Ground state of a quantum graph with one independent loop and four Dirichlet ends

The wires are AC, BD, CE, GO of length 1; CF, EH of length 2; AB, BE, DG, AO, DO, GO of length 3. On each, the Hamiltonian is −d²/dx². At an end marked O, ψ = 0. At the vertices A to H, ψ is continuous and its outgoing slopes add up to zero. Bound the lowest level λ₁.

Bounds are rounded outwards (lower ones down, upper ones up), and the tabulated energies are rounded up. Gaps come from the printed bounds.

The total length is 26, and cutting CF or EH would isolate a part from O, so rearrangement onto an interval with one free end gives λ₁ ≥ π²/2704 ≥ 0.00365.

The torsion function w solves −w″ = 1. Its vertex values, named after the vertices, obey Σ(own − neighbour's)/ℓ = Σℓ/2, summed over a vertex's wires, of lengths ℓ:

10A − 2B − 6C = 21
−2A + 10B − 6D − 2E = 21
−2A + 5C − 2E − F = 4
−6B + 10D − 2G = 21
−2B − 6C + 11E − 3H = 18
−C + F = 2
−2D + 10G = 21
−E + H = 2

So (A, B, C, D, E, F, G, H) = (8625, 8382, 10314, 6189, 10917, 11038, 1998, 11641)/362.

wire | ℓ | w, with x from the first end | maximum | ∫w | ∫w²
AB | 3 | 8625/362 + 231x/181 − x²/2 | 24.64 at x = 231/181 | 72.72 | 1763.2
AC | 1 | 8625/362 + 935x/181 − x²/2 | 28.49 at C | 26.24 | 690.5
BD | 1 | 4191/181 − 1006x/181 − x²/2 | 23.15 at B | 20.21 | 411.5
BE | 3 | 4191/181 + 694x/181 − x²/2 | 30.16 at E | 82.22 | 2265.9
CE | 1 | 5157/181 + 392x/181 − x²/2 | 30.16 at E | 29.41 | 865.1
CF | 2 | 5157/181 + 2x − x²/2 | 30.49 at F | 59.65 | 1779.8
DG | 3 | 6189/362 − 427x/181 − x²/2 | 17.10 at D | 36.17 | 470.0
EH | 2 | 10917/362 + 2x − x²/2 | 32.16 at H | 62.98 | 1984.1
AO | 3 | 8625/362 − 1166x/181 − x²/2 | 23.83 at A | 37.99 | 623.3
DO | 3 | 6189/362 − 760x/181 − x²/2 | 17.10 at D | 27.90 | 332.8
GO | 3 | 999/181 − 123x/362 − x²/2 | 5.519 at G | 10.53 | 44.9
GO | 1 | 999/181 − 1817x/362 − x²/2 | 5.519 at G | 2.84 | 10.6

For a positive function, the least value of −w″/w is a lower bound (Barta), so λ₁ ≥ 1/max w ≥ 0.03109. As a trial state, w gives λ₁ ≤ ∫w/∫w² ≈ 468.9/11242, at most 0.04171.

A bound on λ₂ comes from the trace of the Green function. Between vertices it is the inverse R of the conductance matrix, and 181R has the lower triangle

A: 327
B: 192 312
C: 300 216 428
D: 120 195 135 235
E: 273 240 375 150 477
F: 300 216 428 135 375 790
G: 24 39 27 47 30 27 118
H: 273 240 375 150 477 375 30 839

Setting ψ = 0 at all vertices lowers no level, and reduces Σ1/λₙ by T = Σℓ(Rᵤᵤ + Rᵤᵥ + Rᵥᵥ)/3 = (2493 + 1055 + 742 + 3087 + 1280 + 3292 + 1200 + 3586 + 981 + 705 + 354 + 118)/543 = 18893/543. It leaves the lowest levels π²/9 and π²/9. So 1/λ₁ ≤ T + 9/π², or λ₁ ≥ 0.02800, and 1/λ₂ ≤ T + 18/π² − 1/0.04171, or λ₂ ≥ 0.079.

With more digits, the energy of w is 468.860/11241.6 ≈ 0.041708, and its variance is 26/11241.6 − 0.041708² ≈ 0.0005733. Temple's bound is 0.041708 − 0.0005733/(0.079 − 0.041708), so λ₁ ≥ 0.02633, no better than Barta's 0.03109. Each further step solves −v″ = w and replaces w by v. The table gives its energy and variance, and Temple's bound both with λ₂ ≥ 0.079 and with λ₂ ≥ 0.235, which an exact count of levels proves.

step | upper | variance | lower, with 0.079 | with 0.235 | smaller gap/upper | time so far
1 | 0.04171 | 0.0005733 | 0.02633 | 0.03874 | 7.1% | <1 ms
2 | 0.0403892 | 6.338×10⁻⁶ | 0.040225 | 0.040356 | 0.082% | 2 ms
3 | 0.04036100 | 1.597×10⁻⁷ | 0.04035686 | 0.04036017 | 0.0021% | 4 ms
4 | 0.040360224 | 4.53×10⁻⁹ | 0.040360106 | 0.040360200 | 5.9×10⁻⁵% | 6 ms